Casimir bounds for Cu₁₂ as a ring of 12 with second-neighbour bonds

All 12 sites are Cu²⁺ (s = 1/2). H = Σ J Sᵢ·Sⱼ over 24 bonds (model values, cm⁻¹):
J = 30 on 1–3, 1–11, 2–4, 2–12, 3–5, 4–6, 5–7, 6–8, 7–9, 8–10, 9–11, 10–12
J = 10 on 1–2, 1–12, 2–3, 3–4, 4–5, 5–6, 6–7, 7–8, 8–9, 9–10, 10–11, 11–12
Bound E₀, the lowest of its 4096 energies, by splitting H into solvable pieces.

Bounds are rounded outwards (lower ones down, upper ones up). Gaps, the slack and its shares come from the printed numbers.

If H is a sum of pieces, E₀ is at least the sum of their lowest eigenvalues. S(A) sums the spins on the sites A, so S(A)² = Σ s(s+1) + 2Σ Sᵢ·Sⱼ. Two such spins of sizes a and b, coupled to c (written a ⊗ b → c), have S(A)·S(B) = [c(c+1) − a(a+1) − b(b+1)]/2. Images are under the 24 symmetries generated by (2 12)(3 11)(4 10)(5 9)(6 8) and (1 2 3 4 5 6 7 8 9 10 11 12).

Minimizing each bond, E₀ ≥ −12×10×(1/2)×(1/2 + 1) − 12×30×(1/2)×(1/2 + 1) = −360. That would need S₁·S(2,3,11,12) = −4×0.75 = −3, below its minimum −1.5.

A star is a site with some of its neighbours. A linear program shares the couplings among stars:
  5 S₁·S(2,3,11) ≥ −5×(1/2)×(3/2 + 1) = −6.25 [24 images]
  5 S₁·S(3,11) ≥ −5×(1/2)×(1 + 1) = −5 [12 images]
Pairs in several pieces get their full J: 2×5 = 10 on 1–2; 6×5 = 30 on 1–3 (and pairs equivalent by symmetry). So E₀ ≥ −24×6.25 − 12×5 = −210. No weights do better: ⟨Sᵢ·Sⱼ⟩ = −0.25 on 1–2, 1–12, 2–3, 3–4, 4–5, 5–6, 6–7, 7–8, 8–9, 9–10, 10–11, 11–12; −0.5 on 1–3, 1–11, 2–4, 2–12, 3–5, 4–6, 5–7, 6–8, 7–9, 8–10, 9–11, 10–12 obeys all such inequalities at this energy. But it makes S(1,2,3)² = 2.25 + 2×(−2×0.25 − 0.5) = 0.25, below its minimum 0.75.

Adding triangles:
  12.5 S₁·S(3,11) ≥ −12.5×(1/2)×(1 + 1) = −12.5 [12 images]
  2.5 S(1,2,3)² ≥ 2.5×(1/2)×(3/2) = 1.875 [12 images]
Pairs in several pieces get their full J: 2×5 = 10 on 1–2; 2×12.5 + 5 = 30 on 1–3 (and pairs equivalent by symmetry). Subtract the squares' s(s+1) terms, 90×0.75 = 67.5. So E₀ ≥ −12×12.5 + 12×1.875 − 67.5 = −195. Bicliques such as S(1,2)·S(3,12) gain nothing.

S(A)², S(B)² and S(A)·S(B) commute, so mixed pieces are solvable too, bonded or not:
  −(5/104) S₁·S(2,4,5,7,9) + (5/624) S(2,4,5,7,9)² is least at 1/2 ⊗ 3/2 → 2: −(5/104)×(3/4) + (5/624)×(15/4) = −5/832 [24 images]
  −(15/26) S₁·S(2,4,5,10,12) + (5/52) S(2,4,5,10,12)² is least at 1/2 ⊗ 3/2 → 2: −(15/26)×(3/4) + (5/52)×(15/4) = −15/208 [24 images]
  −(15/104) S(1,2,4)·S(5,7,9) + (5/208) S(1,2,4)² + (15/208) S(5,7,9)² is least at 3/2 ⊗ 3/2 → 3: −(15/104)×(9/4) + (5/208)×(15/4) + (15/208)×(15/4) = 15/416 [24 images]
  (190/39) S₁·S(2,3,11,12) + (95/156) S(2,3,11,12)² is least at 1/2 ⊗ 2 → 3/2: (190/39)×(−3/2) + (95/156)×6 = −95/26 [12 images]
  (445/52) S₁·S(3,11) − (5/26) S(3,11)² is least at 1/2 ⊗ 1 → 1/2: (445/52)×(−1) − (5/26)×2 = −465/52 [12 images]
Pairs in several pieces get their full J: 2×190/39 + 2×95/78 + 2×5/26 + 2×5/104 + 2×5/312 − 2×5/104 − 2×15/104 − 4×15/26 = 10 on 1–2; 2×445/52 + 2×190/39 + 95/78 + 6×5/26 + 4×15/104 + 2×5/104 + 6×5/312 = 30 on 1–3; 2×95/78 + 2×5/26 + 2×5/104 + 4×5/312 − 2×5/104 − 4×15/104 − 4×15/26 = 0 on 1–4; 95/78 + 4×5/26 + 2×15/104 + 2×5/312 − 4×5/104 − 4×15/104 − 5/13 − 2×15/26 = 0 on 1–5; 4×5/26 + 6×5/312 − 6×15/104 = 0 on 1–6; 4×5/26 − 4×5/104 − 4×15/104 = 0 on 1–7 (and pairs equivalent by symmetry). Subtract the squares' s(s+1) terms, (1145/26)×(3/4) = 3435/104. So E₀ ≥ −24×5/832 − 24×15/208 + 24×15/416 − 12×95/26 − 12×465/52 − 3435/104 = −4815/26.

Any state's mean energy bounds E₀ from above. A collinear state with 2, 3, 6, 7, 10, 11 down frustrates 1–12, 2–3, 4–5, 6–7, 8–9, 10–11 and gives −12×7.5 − 6×2.5 + 6×2.5 = −90. In a coupled state Sᵢ acts as gᵢS(A) (projection theorem), with g = 1 at first. Joining A to B adds the energy K times the product S(A)·S(B), where K = Σ J gᵢgⱼ over the bonds between them:
  Align S(1,9) to 1: g = 1/2.
  Align S(2,10) to 1: g = 1/2.
  Align S(3,7) to 1: g = 1/2.
  Align S(4,8) to 1: g = 1/2.
  S(1,9) with S₁₁, 1 ⊗ 1/2 → 1/2: product (0.75 − 2 − 0.75)/2 = −1, K = 2×30×(1/2) = 30, energy −30; g scales by (2 − 1)/0.75 = 4/3 and −1/3.
  S(4,8) with S₆, 1 ⊗ 1/2 → 1/2: product (0.75 − 2 − 0.75)/2 = −1, K = 2×30×(1/2) = 30, energy −30; g scales by (2 − 1)/0.75 = 4/3 and −1/3.
  S(4,6,8) with S₁₂, 1/2 ⊗ 1/2 → 1: product (2 − 0.75 − 0.75)/2 = 0.25, K = 0, energy 0; g scales by 1/2 and 1/2.
  S(2,10) with S(4,6,8,12), 1 ⊗ 1 → 0: product (0 − 2 − 2)/2 = −2, K = 2×30×(1/3)×(1/2) + 2×30×(1/2)×(1/2) = 25, energy −50.
  S(3,7) with S₅, 1 ⊗ 1/2 → 1/2: product (0.75 − 2 − 0.75)/2 = −1, K = 2×30×(1/2) = 30, energy −30; g scales by (2 − 1)/0.75 = 4/3 and −1/3.
  S(1,9,11) with S(3,5,7), 1/2 ⊗ 1/2 → 0: product (0 − 0.75 − 0.75)/2 = −0.75, K = 2×30×(2/3)×(2/3) = 80/3, energy −20.
So E₀ ≤ −3×30 − 50 − 20 = −160, with S = 0.

method | certified E₀ | relative gap to −168.81
24 bonds | ≥ −360.00 | 113%
+ 132 stars | ≥ −210.00 | 24%
+ 12 triangles | ≥ −195.00 | 16%
+ 12 bicliques | ≥ −195.00 | 16%
96 pieces as above | ≥ −185.20 | 9.7%
SDP, ⟨O†O⟩ ≥ 0 for O linear in the spins (6 moments, <0.1 s) | ≥ −270.01 | 60%
SDP, O quadratic (90 moments, 0.1 s) | ≥ −169.09 | 0.17%
collinear | ≤ −90.00 | 47%
coupled | ≤ −160.00 | 5.2%
diagonalization (blocks ≤ 297, <0.1 s) | −168.82 to −168.81 | 0

Uncertified ⟨Sᵢ·Sⱼ⟩, averaged over images, in the ground state (coupled state in brackets): −0.011 (0.000) on 1–2, −0.465 (−0.444) on 1–3. The last split's slack, −168.81 + 185.2 = 16.39, divides among its pieces by how far their means in that state (from unrounded correlations) exceed their minima:
piece | mean | minimum | share with images
(445/52) S₁·S(3,11) − (5/26) S(3,11)² | −8.33 | −465/52 | 45%
(190/39) S₁·S(2,3,11,12) + (95/156) S(2,3,11,12)² | −3.13 | −95/26 | 38%
−(15/26) S₁·S(2,4,5,10,12) + (5/52) S(2,4,5,10,12)² | 0.006 | −15/208 | 11%
−(15/104) S(1,2,4)·S(5,7,9) + (5/208) S(1,2,4)² + (15/208) S(5,7,9)² | 0.062 | 15/416 | 4%
−(5/104) S₁·S(2,4,5,7,9) + (5/624) S(2,4,5,7,9)² | 0.002 | −5/832 | 1%
Rounding makes the shares total 99%.

Diagonalization finds S = 0 for the ground state. It puts other total spins, led by 1, above −148.40, so at least 20.41 cm⁻¹ higher.